Effective mass along ∇x from the ground state's density, in a simple cubic lattice with space group Pm3̄n

In the infinite continuum, H = −∇² + (∇²√ρ)/√ρ has ground state √ρ, where

ρ = 1 − 0.06 C₁ − 0.08 C₂ − 0.15 C₃
C₁ = cos(x + y) + cos(x − y) + cyclic
C₂ = cos 2x + cos 2y + cos 2z
C₃ = cos 2x cos y − cos 2x cos z + cyclic

For small k along ∇x the lowest band is φ|k|². Bound φ = m/m*, which is also a mean-field condensate's superfluid fraction at this density. “+ cyclic” adds the two images, under x → y → z → x, of all the terms before it in its sum.

Bounds are rounded outwards (lower ones down, upper ones up). Percentages come from the printed numbers.

For periodic u, the state √ρ exp(iκ(x + u)) has energy κ²J, where J = ⟨ρ|∇(x + u)|²⟩ is a mean over the cell. The best u is exact to order κ², so φ = min J. Subdividing the cell proves 0.39 ≤ ρ ≤ 1.65, so φ ≥ 0.39. By Cauchy–Schwarz, any conserved current also gives a lower bound. A uniform one gives φ ≥ 1/⟨1/ρ⟩ ≥ 0.93, and straight streamlines (Leggett) the mean of each line's harmonic mean, φ ≥ 0.96. At fixed x, ρ averages to 1 − 0.08 cos 2x, so the best u(x) gives the harmonic mean of that, φ ≤ 0.997.

Any u has a residual r = ∇·ρ∇(x + u), and correcting it would lower J by exactly ⟨r (−∇·ρ∇)⁻¹ r⟩. Replacing ρ there by its extremes puts the minimum between J − R/0.39 and J − R/1.65, where R = ⟨r (−∇²)⁻¹ r⟩. These 25 waves are needed, with −∇²f = tf:

wave | t | mean square
f₁ = sin x cos y + sin x cos z | 2 | 1/2
f₂ = sin 2x | 4 | 1/2
f₃ = sin 2x cos y − sin 2x cos z | 5 | 1/2
f₄ = sin x cos 2y − sin x cos 2z | 5 | 1/2
f₅ = sin 2x cos y cos z | 6 | 1/8
f₆ = sin x cos 2y cos z + sin x cos y cos 2z | 6 | 1/4
f₇ = sin 2x cos 2y + sin 2x cos 2z | 8 | 1/2
f₈ = sin 2x cos 2y cos z − sin 2x cos y cos 2z | 9 | 1/4
f₉ = sin 3x cos y + sin 3x cos z | 10 | 1/2
f₁₀ = sin x cos 3y + sin x cos 3z | 10 | 1/2
f₁₁ = sin x cos 3y cos z − sin x cos y cos 3z | 11 | 1/4
f₁₂ = sin 2x cos 2y cos 2z | 12 | 1/8
f₁₃ = sin 3x cos 2y − sin 3x cos 2z | 13 | 1/2
f₁₄ = sin 2x cos 3y − sin 2x cos 3z | 13 | 1/2
f₁₅ = sin 3x cos 2y cos z + sin 3x cos y cos 2z | 14 | 1/4
f₁₆ = sin 2x cos 3y cos z + sin 2x cos y cos 3z | 14 | 1/4
f₁₇ = sin x cos 3y cos 2z + sin x cos 2y cos 3z | 14 | 1/4
f₁₈ = sin 4x | 16 | 1/2
f₁₉ = sin 4x cos y − sin 4x cos z | 17 | 1/2
f₂₀ = sin x cos 4y − sin x cos 4z | 17 | 1/2
f₂₁ = sin 4x cos y cos z | 18 | 1/8
f₂₂ = sin 3x cos 3y + sin 3x cos 3z | 18 | 1/2
f₂₃ = sin x cos 4y cos z + sin x cos y cos 4z | 18 | 1/4
f₂₄ = sin 4x cos 2y + sin 4x cos 2z | 20 | 1/2
f₂₅ = sin 2x cos 4y + sin 2x cos 4z | 20 | 1/2

∇x·∇C₁ = −2 f₁, ∇x·∇C₂ = −2 f₂ and ∇x·∇C₃ = −2 f₃ + f₄. So u = 0 has r = 0.12 f₁ + 0.16 f₂ + 0.3 f₃ − 0.15 f₄ and R = 0.12²×(1/2)/2 + 0.16²×(1/2)/4 + 0.3²×(1/2)/5 + 0.15²×(1/2)/5 ≈ 0.01805, giving 0.953 ≤ φ ≤ 0.990, which gains nothing from below. Next vary u in f₁, f₂, f₃ and f₄.

−∇·(C₁∇f₁) = f₁ + 2 f₂ + 6 f₅ + 3 f₆ + 2 f₇
−∇·(C₂∇f₁) = 2 f₆ + 2 f₉ + 2 f₁₀
−∇·(C₃∇f₁) = −(1/4) f₃ + (1/4) f₄ − (3/2) f₈ + 2 f₁₁ + (5/4) f₁₃ − (5/4) f₁₄
−∇·(C₁∇f₂) = 2 f₁ + 8 f₅ + 6 f₉
−∇·(C₂∇f₂) = 4 f₇ + 4 f₁₈
−∇·(C₃∇f₂) = −f₄ + 4 f₈ − 3 f₁₃ + 4 f₁₉
−∇·(C₁∇f₃) = −4 f₃ + 2 f₄ + 6 f₈ + 4 f₁₃
−∇·(C₂∇f₃) = (3/2) f₃ − 5 f₈ + (7/2) f₁₄ + (9/2) f₁₉
−∇·(C₃∇f₃) = −(1/4) f₁ + 3 f₅ + (3/2) f₆ − 2 f₇ − (5/4) f₉ − (5/4) f₁₀ − 6 f₁₂ + (7/2) f₁₅ + (7/2) f₁₆ + 4 f₁₈ − 9 f₂₁ − (9/4) f₂₂ + (5/2) f₂₄
−∇·(C₁∇f₄) = 2 f₃ + 6 f₈ + 7 f₁₁ + 4 f₁₄
−∇·(C₂∇f₄) = −(3/2) f₄ + (7/2) f₁₃ + (9/2) f₂₀
−∇·(C₃∇f₄) = (1/4) f₁ − f₂ + (5/4) f₉ − (5/4) f₁₀ + 6 f₁₂ − (7/2) f₁₅ − (7/2) f₁₇ + (9/4) f₂₂ + (9/2) f₂₃ − (5/2) f₂₅

With coefficients c₁, c₂, c₃ and c₄, J = 1 − 0.12 c₁ − 0.16 c₂ − 0.3 c₃ + 0.15 c₄ + 0.97 c₁² − 0.12 c₁c₂ + 0.0375 c₁c₃ − 0.0375 c₁c₄ + 2 c₂² + 0.15 c₂c₄ + 2.56 c₃² − 0.12 c₃c₄ + 2.56 c₄². Near its minimum, u = 0.063 f₁ + 0.043 f₂ + 0.057 f₃ − 0.029 f₄ has J ≈ 0.982018 and
r = −0.000285 f₁ − 0.00009 f₂ + 0.0023175 f₃ + 0.0012325 f₄ + 0.06897 f₅ + 0.034245 f₆ + 0.00422 f₇ − 0.001095 f₈ + 0.009435 f₉ + 0.00483 f₁₀ + 0.00672 f₁₁ − 0.0774 f₁₂ − 0.0019775 f₁₃ − 0.0028125 f₁₄ + 0.04515 f₁₅ + 0.029925 f₁₆ + 0.015225 f₁₇ + 0.04796 f₁₈ + 0.04632 f₁₉ − 0.01044 f₂₀ − 0.07695 f₂₁ − 0.029025 f₂₂ − 0.019575 f₂₃ + 0.021375 f₂₄ + 0.010875 f₂₅.
Then R ≈ 0.000498 (its largest parts being 20% from f₅, 14% from f₁₈ and 13% from f₁₉), so 0.98074 ≤ φ ≤ 0.98172. The best u has the symmetry of ∇x·∇ρ, and all such waves up to a cutoff give:

symmetrized waves in u | J ≤ | φ ≥ | φ ≤ | width/(1 − φ) | time
4 with t ≤ 5 | 0.98202 | 0.98073 | 0.98172 | 5.3% | 12 ms
10 with t ≤ 10 | 0.98184 | 0.98095 | 0.98164 | 3.7% | 1 ms
24 with t ≤ 18 | 0.981513 | 0.981428 | 0.981494 | 0.36% | 4 ms
53 with t ≤ 33 | 0.981482 | 0.981467 | 0.981479 | 0.065% | 12 ms
118 with t ≤ 54 | 0.98147600 | 0.98147553 | 0.98147589 | 0.0019% | 17 ms

So 1.01887372 ≤ m*/m ≤ 1.01887411. Second order in ρ − 1 gives 1 − 0.01805, which is provably too high, by about 2.6% of 1 − φ.

Changing the modulation gives:

ρ | second order | certified φ
1 − 0.03 C₁ − 0.04 C₂ − 0.075 C₃ | 0.9955 | [0.9954, 0.9955]
1 − 0.08 C₂ − 0.15 C₃ | 0.9856 | [0.9846, 0.9847]
1 − 0.06 C₁ − 0.15 C₃ | 0.9852 | [0.9854, 0.9855]
1 − 0.06 C₁ − 0.08 C₂ | 0.9932 | [0.9926, 0.9927]